22 strictly correlated electrons in a power-law dot with a Gaussian core

In the continuous plane, 22 electrons have a density ρ that is the sum of a part ∝ exp(−r²), holding 2, and a part ∝ (1 + r²/16)⁻⁵, holding 20. Pairs at distance d repel with w = 1/d. V is the least mean repulsion of any plan, a joint distribution of the 22 positions with density ρ.

Bounds on V and on integrals are rounded outwards (lower ones down, upper ones up), and percentages come from the printed numbers unless stated otherwise. The tangent's constant term is rounded down.

For a closed-form bound, project each position stereographically to a unit vector X in three dimensions, with r = 1.3 on the equator. Then 1/d = cc′/|X − X′| for c² = 2.6/(1.69 + r²). By its tangent in |X − X′|² near 1.45², 1/|X − X′| is at least 0.7064 + 0.328 X·X′. The pair sums are squares of Σc and ΣcX less self-terms, and a mean square is at least the squared mean. With ∫ρc ≥ 17.12, ∫ρc² ≤ 14.75 and |∫ρcX| ≥ 0.63, this gives V ≥ ½[0.7064(17.12² − 14.75) + 0.328(0.63² − 14.75)] ≥ 95.

Upper bounds. The mean number N(r) within r is 1, 2, … at r = 0.385, 0.555, 0.694, 0.818, 0.935, 1.05, 1.16, 1.27, 1.39, 1.50, 1.62, 1.75, 1.89, 2.03, 2.19, 2.37, 2.57, 2.82, 3.12, 3.53, 4.22. Cut ρ into 2200 thin annuli of equal weight, deal them into 100 equally likely configurations, optimize each one's angles and rotate it at random. Placing electrons at N(r) = t, 1 + t, 2 + t, … for 0 < t < 1 gives V ≤ 112.154, the zigzag t, 2 − t, 2 + t, 4 − t, 4 + t, … gives 112.052, and annealing the deal gives 111.940 (12 s).

Lower bounds. Suppose w ≥ g = u(r) + u(r′) + Σ_{l≤L} K_l(r, r′) cos lθ at all radii and mutual angles θ, where each kernel K_l is positive semidefinite. Summed over all pairs and self-pairs, its term is a sum of squared multipole moments, which average at least those of ρ (zero for l > 0). So V ≥ 21∫ρu + ½∬ρρK₀ − ½Σ∫ρK_l(r, r). A semidefinite program finds g in 22 radial splines, and interval arithmetic checks it everywhere, lowering it slightly where needed. Gaps to the best plan are relative to its repulsion:
L | unknowns | V ≥ | gap | time | g at r = r′ = 1.6
0 | 253 | 76.841 | 31% | 4 s | 0.312
1 | 506 | 98.105 | 12% | 11 s | 0.441 + 0.193 cos θ
2 | 759 | 106.056 | 5.3% | 17 s | 0.517 + 0.304 cos θ + 0.100 cos 2θ
3 | 1012 | 109.443 | 2.2% | 17 s | 0.567 + 0.378 cos θ + 0.159 cos 2θ + 0.054 cos 3θ
4 | 1265 | 110.928 | 0.90% | 20 s | 0.603 + 0.435 cos θ + 0.206 cos 2θ + 0.092 cos 3θ + 0.031 cos 4θ
6 | 1771 | 111.766 | 0.16% | 35 s | 0.643 + 0.501 cos θ + 0.259 cos 2θ + 0.135 cos 3θ + 0.066 cos 4θ + 0.027 cos 5θ + 0.008 cos 6θ
8 | 2277 | 111.833 | 0.096% | 56 s | 0.653 + 0.519 cos θ + 0.275 cos 2θ + 0.149 cos 3θ + 0.077 cos 4θ + 0.036 cos 5θ + 0.014 cos 6θ + 0.004 cos 7θ + 0.001 cos 8θ
12 | 3289 | 111.840 | 0.089% | 110 s | 0.653 + 0.517 cos θ + 0.274 cos 2θ + 0.148 cos 3θ + 0.076 cos 4θ + 0.035 cos 5θ + 0.014 cos 6θ + 0.004 cos 7θ + 0.001 cos 8θ
Terms of g under 0.0005 in size are left out.

So 111.840 ≤ V ≤ 111.940. What follows is uncertified. In the best plan, multipole fluctuations account for 3% of the unrounded gap (l = 0), 4% (l = 1), 5% (l = 2), 3% (l = 3), 3% (l = 4) and 3% (l = 5). The rest is any other l, w − g on the plan's pairs, and discretization.

The bound's derivative approximates the Kantorovich potential v = δV/δρ; a trap −v would balance the repulsion. The last three columns are averages over the best plan, for an electron at r and for the count within r:
r | N(r) | ρ | v − v(5.9) | r² × outward force | distance to nearest neighbour | count's variance
0.17 | 0.20 | 2.2 | 12.6 | 0.03 | 0.70 | 0.2
0.3 | 0.62 | 2.1 | 12.4 | 0.15 | 0.71 | 0.2
0.68 | 2.89 | 1.8 | 11.4 | 1.56 | 0.74 | 0.3
0.96 | 5.22 | 1.5 | 10.4 | 3.75 | 0.76 | 0.6
1.2 | 7.36 | 1.2 | 9.36 | 6.09 | 0.81 | 0.6
1.5 | 9.97 | 0.89 | 8.11 | 9.22 | 0.95 | 0.4
1.8 | 12.36 | 0.66 | 6.93 | 12.17 | 1.0 | 0.9
2.1 | 14.42 | 0.48 | 5.87 | 14.78 | 1.1 | 0.4
2.5 | 16.65 | 0.31 | 4.64 | 17.35 | 1.3 | 0.5
3.1 | 18.95 | 0.15 | 3.20 | 19.66 | 1.7 | 0.3
4.7 | 21.38 | 0.021 | 0.930 | 21.35 | 2.8 | 0.2
5.9 | 21.80 | 0.0049 | 0 | 21.67 | 3.9 | 0.2

How closely the rounded series for g follow w at r = r′ = 1.6 (rounded and not yet lowered, they can slightly exceed it):
θ | w | L = 1 | L = 2 | L = 4 | L = 12
15° | 2.394 | 0.627 | 0.897 | 1.282 | 1.540
30° | 1.207 | 0.608 | 0.830 | 1.067 | 1.151
45° | 0.817 | 0.577 | 0.732 | 0.815 | 0.817
60° | 0.625 | 0.538 | 0.619 | 0.610 | 0.622
75° | 0.513 | 0.491 | 0.509 | 0.488 | 0.512
90° | 0.442 | 0.441 | 0.417 | 0.428 | 0.442
105° | 0.394 | 0.391 | 0.352 | 0.393 | 0.394
120° | 0.361 | 0.345 | 0.315 | 0.359 | 0.362
150° | 0.324 | 0.274 | 0.304 | 0.314 | 0.324
180° | 0.312 | 0.248 | 0.313 | 0.313 | 0.314

Each program's dual is a relaxed pair distribution. In any plan 22 + 2⟨Σ_{i<j} cos lθ⟩ is a mean square, but these distributions need to keep it nonnegative only for l ≤ L:
l | L = 1 | L = 2 | L = 4 | L = 12 | plan
1 | 0.3 | 0.1 | 0.4 | 0.2 | 0.1
2 | −430 | 1.7 | 0.6 | 1.7 | 1.9
3 | 83 | −407 | 3 | 0.4 | 1.0
4 | 454 | 107 | 4 | 8 | 10
5 | −75 | 55 | −323 | 2.7 | 4
6 | −378 | 400 | 131 | 10 | 8